Spin- and valley-polarized electrons in graphene's n = 2 Landau level at ν = 1/5 with Rytova–Keldysh repulsion: bounds in the thermodynamic limit

Spin- and valley-polarized electrons are restricted to graphene's n = 2 Landau level of the infinite plane, at filling ν = 1/5. In units of the magnetic length ℓ and e²/ℓ, the potential's Fourier transform is 2πf(q)/q with f = 1/(1 + 2 q), the level's form factor is F(q) exp(−q²/4) with F = 1 − (3/4) q² + (1/16) q⁴, and a uniform background cancels the q = 0 term. Bound e, the least energy per particle of a translation-invariant state.

Bounds are rounded outwards (lower ones down, upper ones up). Gaps come from the printed numbers.

A full level has the exchange energy −X, with X = ½∫ f F² exp(−q²/2) dq ≈ 0.19644 (rounded up), and uniform Hartree–Fock has e₀ = −νX ≈ −0.0393. Fourier components b_G of the local filling add Σ b_G² U(G)/(2ν), where U is the direct minus the exchange potential. These periodic states (the crystals are triangular), averaged over translations, bound e from above. Each shows its first shells with |b_G| > 0.002, with U at the unrounded G, and r collects the other shells and the rounding.
Stripes of wave number 1, G ≈ 1.00, 2.00, 3.00: e₀ + (5/2)·[2·0.187²·(−0.340) + 2·0.151²·(−0.302) + 2·0.101²·(−0.282) + r] ≤ −0.153, with r ≈ −0.0025.
Electron crystal, G ≈ 1.20, 2.09, 2.41: e₀ + (5/2)·[6·0.139²·(−0.350) + 6·0.067²·(−0.301) + 6·0.047²·(−0.296) + r] ≤ −0.1734, with r ≈ −0.00104.
Two-electron bubbles, G ≈ 0.85, 1.48, 1.70: e₀ + (5/2)·[6·0.137²·(−0.295) + 6·0.053²·(−0.331) + 6·0.027²·(−0.314) + r] ≤ −0.157, with r ≈ −0.007.
Three-electron bubbles, G ≈ 0.70, 1.20, 1.39: e₀ + (5/2)·[6·0.136²·(−0.174) + 6·0.050²·(−0.350) + 6·0.023²·(−0.338) + r] ≤ −0.124, with r ≈ −0.0083.

The pair projector on relative angular momentum m has the Fourier transform 4π L_m(q²) exp(−q²/2), with Laguerre's L_m. A positive-definite interaction costs at least its Hartree energy less its self-energy, which for that projector is ν − (−1)^m per particle. Pairs with even m don't occur, so their energies can be changed freely, and the others can be lowered. So add any pair energies w_m with w_m ≤ 0 for odd m and P(q) = f F² + 2q Σ w_m L_m(q²) ≥ 0 for q ≥ 0. Then e ≥ −X − (4/5) Σ_even w_m + (6/5) Σ_odd w_m.
With w₀, …, w₄ = −0.0069, 0, −0.0043, −0.0047, 0.0001, Σ w_m L_m(x) = −0.0158 + 0.0223 x − 0.0178 x²/2! + 0.0043 x³/3! + 0.0001 x⁴/4!, at x = q². An exact root count shows P ≥ 0, with local minima of 0.00018 at q ≈ 1.23 and 0.0056 at q ≈ 2.73. So e ≥ −0.19644 + (−4/5)·(−0.0111) + (6/5)·(−0.0047) ≥ −0.1932.
With w₀, …, w₆ = −0.023, −0.0066, −0.0124, −0.0108, −0.0056, −0.0016, 0, Σ w_m L_m(x) = −0.06 + 0.0942 x − 0.0944 x²/2! + 0.0492 x³/3! − 0.0136 x⁴/4! + 0.0016 x⁵/5!, at x = q². An exact root count shows P ≥ 0, with local minima of 2.6×10⁻⁵ at q ≈ 1.24, 0.00090 at q ≈ 2.37 and 0.18 at q ≈ 3.62. So e ≥ −0.19644 + (−4/5)·(−0.041) + (6/5)·(−0.019) ≥ −0.1865.

The table gives the best such bound, with w_m to six places, as more m are used, so its rows are separate certificates that can beat the more coarsely rounded working above. It also describes the dual optimum (uncertified): the rings where P = 0, which carry all its structure factor, and its pairs per particle in each channel, which would be 2/5 without correlations.
m ≤ | e ≥ | gap | first rings, q | pairs, m = 1, 3, … | time
0 | −0.1965 | 17% | – | – | 20 ms
2 | −0.1965 | 17% | – | – | 70 ms
4 | −0.1929 | 15% | 1.24, 2.73 | 0.18, 0 | 60 ms
6 | −0.1863 | 9.6% | 1.24, 2.38, 3.71 | 0, 0, 0 | 0.2 s
8 | −0.1854 | 8.9% | 1.22, 2.27, 3.38 | 0, 0, 0, 6×10⁻⁵ | 0.2 s
12 | −0.1853 | 8.9% | 1.22, 2.26, 3.37 | 0, 0, 0, 0.05 | 0.2 s
20 | −0.1851 | 8.7% | 1.21, 2.17, 2.67 | 0, 0, 0, 0.42 | 0.3 s
32 | −0.1850 | 8.7% | 1.20, 2.05, 2.41 | 0, 0, 0, 0.48 | 1 s
So −0.1850 ≤ e ≤ −0.1734, with the lower bound from the row m ≤ 32, whose own certificate isn't printed. Gaps are shares of e₀ − (−0.1734) = 0.1341, and include the trial state's error.

Other fillings, with m ≤ 20:
ν | e ≥ | e ≤ | best state tried
1/6 | −0.1807 | −0.1714 | electron crystal
1/4 | −0.1880 | −0.1736 | electron crystal
1/3 | −0.1911 | −0.1770 | two-electron bubbles
2/5 | −0.1928 | −0.1785 | two-electron bubbles
1/2 | −0.1953 | −0.1794 | three-electron bubbles